A triangle in the magnetic field B = 2.5

The vertices are (0, 0), (6, 0) and (2, 3). Bound the lowest eigenvalue λ₁ of the continuum (−i∇ − A)², with curl A = B and hard walls.

Bounds, including that on |A|, are rounded outwards (lower ones down, upper ones up). Percentages come from the printed bounds.

The flux is 2.5×9/2π = 3.58 quanta. Take A = B(−0.7y + 0.9, 0.3x − 0.9).

corner | A/B | squared
(0, 0) | (0.9, −0.9) | 1.62
(6, 0) | (0.9, 0.9) | 1.62
(2, 3) | (−1.2, −0.3) | 1.53

So |A| ≤ 1.28B, and by the triangle inequality no √λₙ moves faster than 1.28 per unit of B. If the bound so carried for level n exceeds Ritz value n − 1, Lehmann–Goerisch restores tight lower bounds below n. Each step thus spends at least one level. At B = 0, where Lehmann–Goerisch starts the chain from Liu's bound on a higher level, 2.7754 ≤ λ₁ ≤ 2.7755. Each row carries one bound to the next field, checks it against the Ritz value below it, and encloses λ₁ there.

at the old B | new B | carried bound | Ritz | λ₁
λ₂₉ ≥ 50.15 | 0.02 | (√50.15 − 0.0256)² ≥ 49.78 | λ₂₈ ≤ 48.45 | 2.775 to 2.776
λ₂₅ ≥ 44.82 | 0.04 | (√44.82 − 0.0256)² ≥ 44.47 | λ₂₄ ≤ 42.83 | 2.775 to 2.776
λ₂₃ ≥ 41.18 | 0.06 | (√41.18 − 0.0256)² ≥ 40.85 | λ₂₂ ≤ 39.71 | 2.775 to 2.776
λ₂₂ ≥ 38.92 | 0.08 | (√38.92 − 0.0256)² ≥ 38.60 | λ₂₁ ≤ 37.83 | 2.776 to 2.777
λ₂₀ ≥ 36.31 | 0.12 | (√36.31 − 0.0512)² ≥ 35.69 | λ₁₉ ≤ 34.47 | 2.777 to 2.778
λ₁₉ ≥ 34.12 | 0.14 | (√34.12 − 0.0256)² ≥ 33.82 | λ₁₈ ≤ 33.30 | 2.777 to 2.778
λ₁₈ ≥ 32.79 | 0.16 | (√32.79 − 0.0256)² ≥ 32.49 | λ₁₇ ≤ 31.84 | 2.778 to 2.779
λ₁₇ ≥ 31.49 | 0.22 | (√31.49 − 0.0768)² ≥ 30.63 | λ₁₆ ≤ 30.15 | 2.780 to 2.781
λ₁₆ ≥ 29.87 | 0.26 | (√29.87 − 0.0512)² ≥ 29.31 | λ₁₅ ≤ 28.96 | 2.783 to 2.784
λ₁₅ ≥ 28.67 | 0.42 | (√28.67 − 0.2048)² ≥ 26.51 | λ₁₄ ≤ 26.07 | 2.795 to 2.796
λ₁₄ ≥ 25.94 | 0.48 | (√25.94 − 0.0768)² ≥ 25.16 | λ₁₃ ≤ 24.84 | 2.801 to 2.802
λ₁₃ ≥ 24.72 | 0.56 | (√24.72 − 0.1024)² ≥ 23.71 | λ₁₂ ≤ 23.44 | 2.810 to 2.811
λ₁₂ ≥ 23.27 | 0.64 | (√23.27 − 0.1024)² ≥ 22.29 | λ₁₁ ≤ 21.98 | 2.821 to 2.822
λ₁₁ ≥ 21.88 | 0.8 | (√21.88 − 0.2048)² ≥ 20.00 | λ₁₀ ≤ 19.87 | 2.847 to 2.848
λ₁₀ ≥ 19.76 | 0.9 | (√19.76 − 0.128)² ≥ 18.63 | λ₉ ≤ 18.53 | 2.866 to 2.867
λ₉ ≥ 18.43 | 1.1 | (√18.43 − 0.256)² ≥ 16.29 | λ₈ ≤ 16.14 | 2.911 to 2.912
λ₈ ≥ 16.10 | 1.2 | (√16.10 − 0.128)² ≥ 15.08 | λ₇ ≤ 15.03 | 2.937 to 2.938
λ₇ ≥ 14.98 | 1.38 | (√14.98 − 0.2304)² ≥ 13.24 | λ₆ ≤ 13.03 | 2.989 to 2.990
λ₆ ≥ 13.01 | 1.58 | (√13.01 − 0.256)² ≥ 11.22 | λ₅ ≤ 11.04 | 3.054 to 3.055
λ₅ ≥ 11.02 | 1.76 | (√11.02 − 0.2304)² ≥ 9.543 | λ₄ ≤ 9.477 | 3.120 to 3.121
λ₄ ≥ 9.471 | 2.04 | (√9.471 − 0.3584)² ≥ 7.393 | λ₃ ≤ 7.334 | 3.235 to 3.236
λ₃ ≥ 7.330 | 2.36 | (√7.330 − 0.4096)² ≥ 5.279 | λ₂ ≤ 5.191 | 3.386 to 3.387
λ₂ ≥ 5.190 | 2.5 | (√5.190 − 0.1792)² ≥ 4.405 | λ₁ ≤ 3.459 | 3.45817 to 3.45819

After 23 steps with 526 quintic functions (7.1 s), 3.45817 ≤ λ₁ ≤ 3.45819, a width of 0.0029% of the magnetic shift, which is about 3.45819 − 2.7754 = 0.68279. The Landau bound λ₁ ≥ B reaches 72% of λ₁, and the diamagnetic bound, which is the field-free 2.7754, reaches 80%. Uncertified, the field-free state has the position covariance C ≈ [0.347, −0.022; −0.022, 0.195], so its shift B² det C/tr C ≈ 0.775 in the best linear gauge is 1.14 times the true one.